Glauber dynamics of a lattice gas on the Lieb lattice

Every site of the Lieb lattice (each corner site has 4 neighbours; each edge site has 2 neighbours) has a particle (●) or none (○). A configuration's weight has a factor 1/3 per bond with both ends occupied, 2/3 per particle on corner sites and 3 per particle on edge sites. At rate 1 each site is redrawn given the rest. Bound the generator's least nonzero decay rate Δ, for all large periodic systems whose sides are multiples of 6 cells.

All bounds and ranges are rounded outwards (lower limits down, upper ones up). The percentage width comes from the printed bounds.

Dobrushin's bound. A one-site difference between two coupled copies heals at rate 1. It spreads to a neighbour no faster than its influence, the total variation by which it changes that neighbour's law. So Δ ≥ 1 − Σ influence. Throughout, outside neighbours are treated as independent, even if shared or adjacent, which only adds cases. A site's law, as one neighbour (the partner) changes, with one row for each value of its odds:
other neighbours | odds ●:○ without the partner | P(●) if the partner is ●, ○ | influence
corner site:
●●● | 2:81 | 2/245, 2/83 | 324/20335
●●○ | 2:27 | 2/83, 2/29 | 108/2407
●○○ | 2:9 | 2/29, 2/11 | 36/319
○○○ | 2:3 | 2/11, 2/5 | 12/55
edge site:
● | 1:1 | 1/4, 1/2 | 1/4
○ | 3:1 | 1/2, 3/4 | 1/4
Here weighting corner and edge sites 3:2 multiplies each term by the neighbour's weight over the site's, and 1 − max((8/3)·1/4, 3·12/55) gives Δ ≥ 1/3.

Pairs. Minus the generator is a sum H of projectors hₓ = 1 − (conditional average over site x), which commute unless adjacent, so H² ≥ H + Σ{h,h′} over bonds. Also {h,h′} ≥ −c(th + h′/t) for any t > 0, with c the two sites' maximal correlation given the rest. The largest distinct values:
their odds without each other | joint weights | c²
2:81, 1:1 | [[2,6], [243,243]] | 972²/(8·486·245·249) = 0.00398
2:27, 1:1 | [[2,6], [81,81]] | 324²/(8·162·83·87) = 27/2407
2:9, 1:1 | [[2,6], [27,27]] | 108²/(8·54·29·33) = 9/319
2:3, 1:1 | [[2,6], [9,9]] | 36²/(8·18·11·15) = 3/55
So c ≤ 0.2336. Then weighting corner and edge sites 7:5 multiplies each term by the neighbour's weight over the site's, and 1 − max((20/7)·0.2336, (14/5)·0.2336) gives Δ ≥ 291/875.

The coefficient of h may depend on the other sites, which h leaves alone. An exact check shows {h,h′} + ah + a′h′ ≥ 0 with these a, listed by the site's odds without its partner, for partner ●, ○:
corner site: 2:81 → 0.12, −0.02; 2:27 → 0.17, 0; 2:9 → 0.25, 0.03; 2:3 → 0.4, 0.12
edge site: 1:1 → 0.24, 0.35; 3:1 → 0.14, 0.24
Over its bonds, a site's a add up, for example, to −0.02 + 3·0.17 = 0.49 amid ●●●○ (corner); 2·0 + 2·0.25 = 0.5 amid ●●○○ (corner); 3·0.03 + 0.4 = 0.49 amid ●○○○ (corner); 4·0.12 = 0.48 amid ○○○○ (corner); 2·0.24 = 0.48 amid ●● (edge); 0.35 + 0.14 = 0.49 amid ●○ (edge); 2·0.24 = 0.48 amid ○○ (edge). The largest possible sum is 0.5, so Δ ≥ 0.5.

Clusters. A semidefinite program shares the products in H² among the bonds and the connected sets of k sites, so that each set's Σb{h,h′} + Σah is ≥ 0 for every boundary. Then Δ ≥ 1 − Σa, summed over the sets that contain a site.
k | shapes | boundary cases | Δ ≥ (each a constant) | Δ ≥ (each a depends on the neighbours) | unknowns in the latter | seconds
2 | 1 | 8 | 0.339 | 0.520 | 12 | 0.02
3 | 2 | 27 | 0.413 | 0.586 | 40 | 0.07
4 | 2 | 40 | 0.483 | 0.624 | 60 | 0.4
5 | 4 | 88 | 0.547 | 0.659 | 110 | 5
Without the positive products of non-neighbours, k = 5 gives 0.544.

Upper bound. Δ ≤ ⟨H²⟩/⟨H⟩ for any test function. Take Σεₓuₓ, with u = 1, 0 on ●, ○ and ε alternating in sign, of size 3:1 on corner and edge sites. With dₓ = hₓuₓ, the ratio is 1 + 2Σ_bonds Re(ε*ε′)⟨dd′⟩/Σ_sites |ε|²⟨d²⟩. Each average lies between its extremes over all boundary conditions of a surrounding patch:
patch | ⟨d²⟩ corner | ⟨d²⟩ edge | ⟨dd′⟩ | Δ ≤
6 sites (0.02 s) | 0.036 to 0.078 | 0.19 to 0.206 | 0.009 to 0.0195 | 0.807
10 sites (0.03 s) | 0.0364 to 0.0463 | 0.192 to 0.197 | 0.0091 to 0.016 | 0.731
14 sites (0.05 s) | 0.0368 to 0.0438 | 0.192 to 0.195 | 0.0091 to 0.0112 | 0.722
20 sites (1 s) | 0.0374 to 0.0402 | 0.1923 to 0.1931 | 0.0092 to 0.0102 | 0.705
Per cell, the last is 1 + (−24·0.0092)/(9·0.0402 + 2·0.1931). So 0.659 ≤ Δ ≤ 0.705, a width of 6.5% of the upper bound.